Consistent marginals for a spin-½ Heisenberg strip with five sites, one triangle and one square per cell

Each cell n ∈ ℤ has spins aₙ, bₙ, cₙ, dₙ and fₙ of length ½ (ħ = 1), and

H = Σₙ [−aₙ·bₙ − bₙ·cₙ − aₙ·cₙ + 0.25 (cₙ·dₙ + cₙ·fₙ + dₙ·aₙ₊₁ + fₙ·aₙ₊₁)].

Bound the ground-state energy per cell, e, by requiring a cluster's density matrix to look translation invariant.

Gaps and percentages come from the printed, rounded numbers.

On the consecutive sites a₁, b₁, c₁, d₁, f₁, a₂, b₂, c₂ (written a₁…c₂), sharing each term equally among its copies gives

K = −(1/2) (a₁·b₁ + a₂·b₂ + b₁·c₁ + b₂·c₂ + a₁·c₁ + a₂·c₂) + (1/4) (c₁·d₁ + c₁·f₁ + d₁·a₂ + f₁·a₂),

whose translates add up to H. The lowest sectors of K begin at −1.010 for total spin 0 (14 multiplets), −1.061 for 1 (28) and −1.121824 for 2 (20). So e ≥ −1.12183 (bounds are verified and rounded outwards). Averaged over translations, the true state has the same reduced density matrix (marginal) on a₁b₁c₁ and a₂b₂c₂, and minimizing ⟨K⟩ under that condition raises the bound to −1.11247. To see what matters, each row below requires one more operator to have the same mean on all its copies in the cluster. Each was picked for its gain and simplicity, from up to 13 tried at that step.

operator | copies' means in the previous optimal density matrix | e ≥ | part of the full gain so far
aₙ·bₙ | 0.250, 0.235 | −1.11584 | 64%
bₙ·cₙ | 0.235, 0.249 | −1.11247 | 100%

The multipliers of these conditions add terms that cancel between translates. Rounded, they give the certificate

K′ = 0.25 a₁·b₁ − 1.25 a₂·b₂ − 1.25 b₁·c₁ + 0.25 b₂·c₂ − 0.5 a₁·c₁ − 0.5 a₂·c₂ + 0.25 c₁·d₁ + 0.25 c₁·f₁ + 0.25 d₁·a₂ + 0.25 f₁·a₂.

The lowest sectors of K′ begin at −1.020 for total spin 0, −1.072 for 1 and −1.1130502 for 2. So e ≥ −1.11306. The last row's −1.11247 uses the multipliers before rounding, in a separate certificate.

Matrix-product states of bond dimension χ give e ≤ −1.056 (χ = 2), −1.0973 (χ = 4), −1.1000 (χ = 8) and −1.1002 (χ = 16 to 32). The best product state found has −1.0000, so the correlation energy is about 0.1002. The table's three lower bounds impose no condition, equal means for the terms of H, and equal marginals. The gap from the third to −1.1002 is given relative to the correlation energy.

best cluster tried of each length | states | no condition | terms of H | marginals | gap | time
a₁…a₂ | 64 | −1.163 | −1.163 | −1.163 | 63% | 0.05 s
a₁…b₂ | 128 | −1.132 | −1.123 | −1.123 | 23% | 0.06 s
a₁…c₂ | 256 | −1.12183 | −1.11247 | −1.11247 | 12% | 0.09 s
a₁…d₂ | 512 | −1.133 | −1.1124 | −1.112 | 12% | 0.2 s
a₁…f₂ | 1024 | −1.130 | −1.1122 | −1.1095 | 9.3% | 0.3 s
a₁…a₃ | 2048 | −1.133 | −1.111 | −1.1058 | 5.6% | 0.9 s
a₁…b₃ | 4096 | −1.117 | −1.1081 | −1.1046 | 4.4% | 6 s

Hence −1.1046 ≤ e ≤ −1.1002. The lower bound comes from the marginals on a₁…b₃, by a separate certificate that is not printed. On a₁…b₃, operators outside H close 44% of the gap left at −1.1081.

uncertified mean | optimum on 8 spins | on 12 | trial state
aₙ·bₙ | 0.246 | 0.245 | 0.245
bₙ·cₙ | 0.246 | 0.246 | 0.245
aₙ·cₙ | 0.235 | 0.237 | 0.236
cₙ·dₙ | −0.384 | −0.379 | −0.374
cₙ·fₙ | −0.384 | −0.379 | −0.374
dₙ·aₙ₊₁ | −0.384 | −0.374 | −0.374
fₙ·aₙ₊₁ | −0.384 | −0.374 | −0.374

With coefficient g on O = cₙ·dₙ + cₙ·fₙ + dₙ·aₙ₊₁ + fₙ·aₙ₊₁, equal marginals within a₁…b₃ and freshly optimized trial states with χ ≤ 16 give:

g | e ≥ | e ≤ | product state | gap | ⟨O⟩ at the optimum | in the trial state
0.125 | −0.9213 | −0.9186 | −0.8750 | 6.2% | −1.423 | −1.406
0.25 | −1.1046 | −1.1002 | −1.0000 | 4.4% | −1.507 | −1.496
0.375 | −1.2973 | −1.2919 | −1.1250 | 3.2% | −1.575 | −1.568
0.5 | −1.4977 | −1.4917 | −1.2500 | 2.5% | −1.630 | −1.627
0.75 | −1.9165 | −1.9105 | −1.5000 | 1.5% | −1.716 | −1.718